Ground-state bootstrap of three planar rotors with chiral coupling

The angles φⱼ have period 2π, and nⱼ = −i ∂/∂φⱼ has no cut-off. H = n₁² + n₂² + n₃² + V, with
  V = −cos 2φ₁ + sin(φ₁ − φ₃) − cos 2φ₂ + sin(φ₂ − φ₃) − cos 2φ₃.
Bound the ground energy E₀ on both sides.

Bounds are rounded outwards (lower ones down, upper ones up). Gaps and growth factors come from the printed numbers.

The ground state is invariant under (φ₁, φ₂, φ₃) → (−φ₁, −φ₂, −φ₃ + π), (φ₁, φ₂, φ₃) → (φ₁ + π, φ₂ + π, φ₃ + π) and (φ₁, φ₂) → (φ₂, φ₁). For an angle θ, write i[H, θ] = 2κm with [θ, m] = i, and V′ = i[m, V]. The stationarity of m sin tθ is the recursion 2κt⟨m cos tθ m⟩ = ⟨V′ sin tθ⟩ − ½κt³⟨cos tθ⟩. For instance, at t = 1:
  θ = 2φ₁: κ = 4, m = 0.5n₁, V′ = sin 2φ₁ + 0.5 cos(φ₁ − φ₃)
    ⟨m cos θ m⟩ = (2 − 8⟨cos 2φ₁⟩ + ⟨sin(φ₁ + φ₃)⟩ − 2⟨cos 4φ₁⟩ + ⟨sin(3φ₁ − φ₃)⟩)/32
  θ = φ₁ − φ₃: κ = 2, m = 0.5n₁ − 0.5n₃, V′ = sin 2φ₁ + cos(φ₁ − φ₃) + 0.5 cos(φ₂ − φ₃) − sin 2φ₃
    ⟨m cos θ m⟩ = (4⟨cos(φ₁ + φ₃)⟩ − 4⟨cos(φ₁ − φ₃)⟩ + ⟨sin(φ₁ − φ₂)⟩ − 2⟨cos(3φ₁ − φ₃)⟩ + 2⟨sin(2φ₁ − 2φ₃)⟩ + ⟨sin(φ₁ + φ₂ − 2φ₃)⟩ − 2⟨cos(φ₁ − 3φ₃)⟩)/16
  θ = 2φ₃: κ = 4, m = 0.5n₃, V′ = −0.5 cos(φ₁ − φ₃) − 0.5 cos(φ₂ − φ₃) + sin 2φ₃
    ⟨m cos θ m⟩ = (2 − ⟨sin(φ₁ + φ₃)⟩ − ⟨sin(φ₂ + φ₃)⟩ − 8⟨cos 2φ₃⟩ + ⟨sin(φ₁ − 3φ₃)⟩ + ⟨sin(φ₂ − 3φ₃)⟩ − 2⟨cos 4φ₃⟩)/32

For a real periodic F, H is the local energy ε = (H exp F)/exp F plus a positive form in the operators ∂ⱼ − ∂ⱼF. Take
  F = 0.2 cos 2φ₁ − 0.29 sin(φ₁ − φ₃) + 0.2 cos 2φ₂ − 0.29 sin(φ₂ − φ₃) + 0.18 cos 2φ₃
  ∂₁F = −0.4 sin 2φ₁ − 0.29 cos(φ₁ − φ₃)
  ∂₂F = −0.4 sin 2φ₂ − 0.29 cos(φ₂ − φ₃)
  ∂₃F = 0.29 cos(φ₁ − φ₃) + 0.29 cos(φ₂ − φ₃) − 0.36 sin 2φ₃
  ε = −0.393 − 0.2 cos 2φ₁ − 0.0116 sin(φ₁ + φ₃) + 0.42 sin(φ₁ − φ₃) − 0.0841 cos(φ₁ − φ₂) − 0.2 cos 2φ₂ − 0.0116 sin(φ₂ + φ₃) + 0.42 sin(φ₂ − φ₃) − 0.28 cos 2φ₃ + 0.08 cos 4φ₁ − 0.116 sin(3φ₁ − φ₃) − 0.0841 cos(2φ₁ − 2φ₃) − 0.0841 cos(φ₁ + φ₂ − 2φ₃) − 0.1044 sin(φ₁ − 3φ₃) + 0.08 cos 4φ₂ − 0.116 sin(3φ₂ − φ₃) − 0.0841 cos(2φ₂ − 2φ₃) − 0.1044 sin(φ₂ − 3φ₃) + 0.0648 cos 4φ₃
A sum of squares proves ε ≥ −1.34, so E₀ ≥ −1.34.

At level L, an operator O combines products of up to L of V's exponentials, and of up to L − 1 with one nⱼ. Every state has ⟨O†O⟩ ≥ 0, and the ground state is stationary and has ⟨O†[H, O]⟩ ≥ 0 too. The least and greatest ⟨H⟩ that they allow bound E₀, by exactly checked semidefinite duals. The gap is from the lower bound to the best trial energy, relative to the energy gained from V, −E₀ ≈ 0.782.

L | operators | lower, from ⟨O†O⟩ alone | lower | upper | gap | seconds
1 | 14 | −1.241 | −0.975 | none | 0.25 | 0.2
2 | 86 | −0.818 | −0.7908 | 1.430 | 0.011 | 7

Trial states give E₀ ≤ −0.464 (a product state) and E₀ ≤ −0.7824 (all |nⱼ| ≤ 9). With constraints left out at level 2:

restriction | lower | distance from the best trial energy grows by
no exponential multiplies an nⱼ | −0.824 | ×5.0
no product of two exponentials | −0.849 | ×7.9
no new operator uses 2φ₁ or 2φ₂ | −0.840 | ×6.9
no new operator uses φ₁ − φ₃ or φ₂ − φ₃ | −0.858 | ×9.0
no new operator uses 2φ₃ | −0.813 | ×3.6

The constraints bound other means too. The last two columns are uncertified.

mean of | certified at level 2, with ⟨H⟩ ≤ the trial energy | an optimum of ⟨O†O⟩ ≥ 0 at level 1 | product state
sin(φ₁ − φ₃) | [−0.454, −0.381] | −0.49 | −0.29
cos 2φ₁ | [0.207, 0.267] | 0.38 | 0.32
cos 2φ₃ | [0.133, 0.204] | 0.16 | 0.057
n₁² | [0.184, 0.262] | 0.23 | 0.31
n₁n₂ | [−0.027, −0.003] | −0.010 | 0 within 10⁻⁴
n₃² | [0.217, 0.288] | 0.20 | 0.19

Second-order perturbation theory gives −0.8750, which is provably too low.